Frustrated O(4) quantum rotors on the hyperkagome lattice

Each site of the infinite hyperkagome lattice (corner-sharing triangles in three dimensions) has a unit vector n with 4 components, whose squared angular momentum L² has levels l(l + 2). A site has 4 neighbours.
H = ½ Σ L_i² + 4 Σ_⟨ij⟩ n_i·n_j.
Bound the ground-state energy per site, e.

Bounds are rounded outwards (lower ones down, upper ones up). Gaps come from the printed bounds.

Write the coupling as −8n·γn, where the matrix γ has −1/4 on bonds. Since (Σ n)² ≥ 0 on each triangle, −1 ≤ γ ≤ 1/2, and dropping L² gives e ≥ −4. Next give each bond the share |γ_ij| of its ends' kinetic energy. Its ground state is rotation invariant, and there it is |γ_ij| times the pendulum L² − 16 cos θ, with cos θ = −n_i·n_j, which is tridiagonal on the zonal harmonics C_l, since cos θ C_l = ((l + 2)C_(l+1) + l C_(l−1))/(2l + 2). Its off-diagonal entries are negative, so putting any positive numbers in place of the C_l bounds it by the least ratio of a row's value to its C_l. Successive ratios C_l/C_(l−1) = 0.553, 0.384, 0.276, 0.207, 0.194, 1, 1, … give at least −8.848. The shares add up to ½ per site, so e ≥ −4.424.

Completing a square gives L_i² ≥ div F_i − F_i² for any tangent field F_i. For a matrix B = b(γ), let F_i be the part of (Bn)_i tangent to the sphere, and s = n_i·(Bn)_i. Then L_i² ≥ 3(B_ii − s) + s² − (Bn)_i², and s² − 3s ≥ −9/4. What is left of H is a quadratic form in unit vectors, which its extreme eigenvalue bounds, so
e ≥ (3/2) tr b − 9/8 − ½ max(b² + 16γ),
with the trace taken per site and the maximum over −1 ≤ γ ≤ 1/2. Closed walks give tr γ² = 4/4² = 1/4, tr γ³ = −4/4³ = −1/16, tr γ⁴ = 28/4⁴, tr γ⁵ = −60/4⁵ and tr γ⁶ = 260/4⁶, while tr γ = 0.
b = 2.41 − 2.61γ has tr b = 2.41 and b² + 16γ = 5.8081 + 3.4198γ + 6.8121γ² ≤ 9.222, so e ≥ −2.121.
b = 2.82 − 3.19γ − 1.25γ² has tr b = 2.5075 and b² + 16γ = 7.9524 − 1.9916γ + 3.1261γ² + 7.975γ³ + 1.5625γ⁴ ≤ 8.833, so e ≥ −1.781.
b = 2.92 − 2.99γ − 1.84γ² − 0.9γ³ has tr b = 2.51625 and b² + 16γ = 8.5264 − 1.4616γ − 1.8055γ² + 5.7472γ³ + 8.7676γ⁴ + 3.312γ⁵ + 0.81γ⁶ ≤ 8.727, so e ≥ −1.715.
The spherical model's b = √(8.573 − 16γ) has tr b ≥ 2.5036 by Gauss quadrature, so e ≥ −1.657.

From above, independent rotors with |ψ|² = exp(κ cos θ), about axes that sum to zero on each triangle, have ⟨cos θ⟩ = m(κ) = I₂(κ)/I₁(κ) and energy (3/8)κm − 4m². At κ = 4.3, m = 0.6789 and e ≤ −0.748. Let |ψ|² be the distribution of the directions of Gaussian vectors, each component with covariance R = (8 + 1 − 16γ)^(−1/2). Their correlation ρ ≤ −0.26425 across bonds gives ⟨n_i·n_j⟩ = (9π/32)ρ ₂F₁(½, ½; 3; ρ²) ≤ −0.23487. The kinetic energy is ⅛ of the Fisher information under rotations, which forgetting the lengths can't raise. So it is at most (3/2)(R_ii (R⁻¹)_ii − 1) ≤ 0.67954, and e ≤ 0.67954 − 8 × 0.23487 ≤ −1.199.

The table collects the lower bounds, by the degree of b. Gaps to −1.199 are relative to the best trial state's |e|, 1.199.
method | e ≥ | gap | seconds
single bonds | −4.424 | 269% | –
degree 1 | −2.121 | 77% | 0.007
degree 2 | −1.781 | 49% | 0.007
degree 3 | −1.715 | 43% | 0.01
degree 5 | −1.668 | 39% | 0.02
degree 8 | −1.657 | 38% | 0.07
square root | −1.657 | 38% | 0.08
So −1.657 ≤ e ≤ −1.199. Second-order perturbation theory gives −(2 × 16)/12 ≈ −2.667, below the proved floor.

With N components, the coupling scaled as N(N − 1), and the better lower bound's gap relative to the size of the upper bound:
N | factor | e ≥ (bonds) | e ≥ (square root) | e ≤ | state | gap
2 | 1/6 | −0.791 | −0.327 | −0.166 | Gaussian | 97%
3 | 1/2 | −2.27 | −0.88 | −0.56 | Gaussian | 57%
5 | 5/3 | −7.28 | −2.68 | −2.07 | Gaussian | 29%
9 | 6 | −25.66 | −9.17 | −7.96 | Gaussian | 15%
16 | 20 | −84.46 | −29.75 | −27.49 | Gaussian | 8.2%
32 | 248/3 | −346.60 | −120.92 | −116.22 | Gaussian | 4.0%